The 3pπ level of ClC²²⁺ at R = 1 bohr

An electron in ℝ³ has H = −½Δ − 17/r_A − 6/r_B in atomic units, with A and B fixed 1 apart. In ξ = r_A+r_B and η = r_B−r_A, 3pπ has axial angular momentum m = 1, one node in ξ and no node in η. We enclose the 3pπ eigenvalue E.

Bounds are rounded outwards (lower ones down, upper ones up). Gaps and percentages come from the printed numbers, unless stated otherwise.

At R = 0 the level is the 3p state of charge 23, at −529/18. At large R, 3pπ becomes A's n = 3 parabolic state with n₁ = 1, n₂ = 0, at −289/18.

With E = −2p², 2r_Ar_B(H−E) splits into
X = −∂(ξ²−1)∂ + 1/(ξ²−1) + p²(ξ²−1) − 23ξ on ξ > 1 and Y = −∂(1−η²)∂ + 1/(1−η²) + p²(1−η²) − 11η on |η| < 1.
Let α be X's second eigenvalue, and β Y's lowest. Both grow with p, and they cancel at the p of 3pπ. So any p and λ with α ≥ λ ≥ −β prove E ≥ −2p², and the reverse inequalities prove the reverse.

For a lower bound take p = 3.22 and λ = −3.25, and put ν = 23/2p = 25/7 and x = 6.44(ξ−1). Expand in Laguerre functions, f = √x e^(−x/2) Σ cₖLₖ⁽¹⁾(x), whose squared norms go as the binomials C(k+1,1). X is the diagonal 12.88(k+1) − ν(ν−1) − 23, plus D†D with D = x d/dx + x/2 − 18/7, minus 3.22/(x+12.88). D†D is a sum of squares that link neighbouring k. The last term is −1/4 plus more squares, since f²x/(x+12.88) is the minimum of (f−d)² + xd²/12.88 over a second series d with coefficients dₖ. Dropping the squares that reach k ≥ 3 can only lower X + 3.25. It leaves a diagonal tail ≥ 22.3 and this form, exact in the proof and rounded here:
−16.30c₀² − 6.847c₁² + 28.37c₂² + (2.071c₀ + 2c₁)² + 2(1.071c₁ + 3c₂)² + 0.25(c₀ − d₀)² + 0.5(c₁ − d₁)² + 0.75(c₂ − d₂)² + 0.03882(d₀ − d₁)² + 0.1165(d₁ − d₂)².
Gaussian elimination, here and below on the exact form, gives the pivots 0.289 (d₀), −12.0 (c₀), 0.650 (d₁), 0.979 (c₁), 0.837 (d₂), 4.87 (c₂). Each negative one counts an eigenvalue under λ, and with one negative pivot, α ≥ −3.25.

On series Σ (2l+1)uₗPₗ⁽¹⁾(η) of associated Legendre functions, Y − 3.25 has the form Σ C(l+1,2)[(2l+1)(l²+l−14.25)uₗ² + 11(l+2)(uₗ−uₗ₊₁)² + 10.3684(l+2)(l+3)(uₗ−uₗ₊₂)²/(2l+3)]. Dropping the squares that reach l ≥ 7 leaves a tail ≥ 41.75 and this symmetric 6×6 band matrix:
l | diagonal | to l+1 | to l+2 | pivot
1 | 21.13 | −33 | −24.88 | 21.1
2 | 130.1 | −132 | −88.87 | 78.6
3 | 599.8 | −330 | −207.4 | 199
4 | 1992 | −660 | −395.9 | 516
5 | 4621 | −1155 | – | 1593
6 | 9127 | – | – | 6110
With no negative pivot, β ≥ 3.25 and E ≥ −2(3.22)² ≥ −20.74.

For an upper bound keep every square, but set the coefficients with k ≥ 3 or l ≥ 7 to zero, which can only raise α and β. At p = 3.2, λ = −3.4 and ν = 115/32, X + 3.4 gives
−16.37c₀² − 7.143c₁² + 27.69c₂² + (2.094c₀ + 2c₁)² + 2(1.094c₁ + 3c₂)² + 3(0.09375c₂)² + 0.25(c₀ − d₀)² + 0.5(c₁ − d₁)² + 0.75(c₂ − d₂)² + 0.03906(d₀ − d₁)² + 0.1172(d₁ − d₂)² + 0.2344d₂²,
with pivots 0.289 (d₀), −12.0 (c₀), 0.651 (d₁), 0.815 (c₁), 1.07 (d₂), −6.41 (c₂), so α < −3.4. Y − 3.4 gives Σ C(l+1,2)[(2l+1)(l²+l−14.4)uₗ² + 11(l+2)(uₗ−uₗ₊₁)² + 10.24(l+2)(l+3)(uₗ−uₗ₊₂)²/(2l+3)], which is about −13 at (u₁, u₂, u₃, u₄, u₅, u₆) = (39, 19, 7, 2, 1, 0). So β < 3.4 and E < −20.48.

Keeping N Laguerre and L Legendre terms, and tuning p, gives these bounds on E. The spreads are the distances between the two bounds on α, and on β, at the true p.
N | L | α spread | β spread | lower | upper | gap/(−E) | time
0 | 0 | – | – | −40.9 | none | – | 7 ms
3 | 2 | 0.0002 | 12 | −32.3 | −18.5 | 67% | 10 ms
3 | 4 | 0.0002 | 2 | −22.4 | −20.5 | 9.2% | 9 ms
3 | 6 | 0.0002 | 0.03 | −20.648 | −20.623 | 0.12% | 10 ms
3 | 8 | 0.0002 | 0.0001 | −20.62503 | −20.62477 | 0.0013% | 10 ms
4 | 10 | 2×10⁻⁶ | 2×10⁻⁷ | −20.6248300 | −20.6248283 | 8.2×10⁻⁶% | 7 ms
The first row, with no squares, solves 8p + 11.5/p − 132.25/p² = 32.25. With long cuts but one whole group of squares omitted, the bound is −27.0 without p²(1−η²) (31% too low), −24.5 without 11(1−η) (19% too low), −23.3 without D†D (13% too low) and −20.670 without the differences of the dₖ (0.22% too low).

Uncertified, the eigenfunctions of X and Y for 3pπ have ⟨ξ⟩ = 1.634, ⟨ξ²⟩ = 2.934, ⟨η⟩ = 0.703 and ⟨η²⟩ = 0.538. So ⟨1/r_A⟩ = 2(1.634 + 0.703)/(2.934 − 0.538) = 1.95, ⟨1/r_B⟩ = 2(1.634 − 0.703)/(2.934 − 0.538) = 0.777. Their unrounded values give ⟨−½Δ⟩ = 17.2 and, by the virial theorem, dE/dR = 3.4.

Going through the united atom's n = 3 shell, cuts that reach a gap of 0.01% before rounding give:
level | ξ, η nodes | p | N | L | E
3sσ | 2, 0 | 3.2 | 4 | 8 | [−19.982, −19.979]
3pσ | 1, 1 | 3.3 | 4 | 9 | [−21.679, −21.678]
3pπ | 1, 0 | 3.2 | 3 | 7 | [−20.627, −20.624]
3dσ | 0, 2 | 4.2 | 3 | 9 | [−35.262, −35.260]
3dπ | 0, 1 | 3.4 | 3 | 8 | [−23.549, −23.546]
3dδ | 0, 0 | 3.3 | 3 | 7 | [−21.555, −21.554]
This proves 3dσ < 3dπ < 3pσ < 3dδ < 3pπ < 3sσ.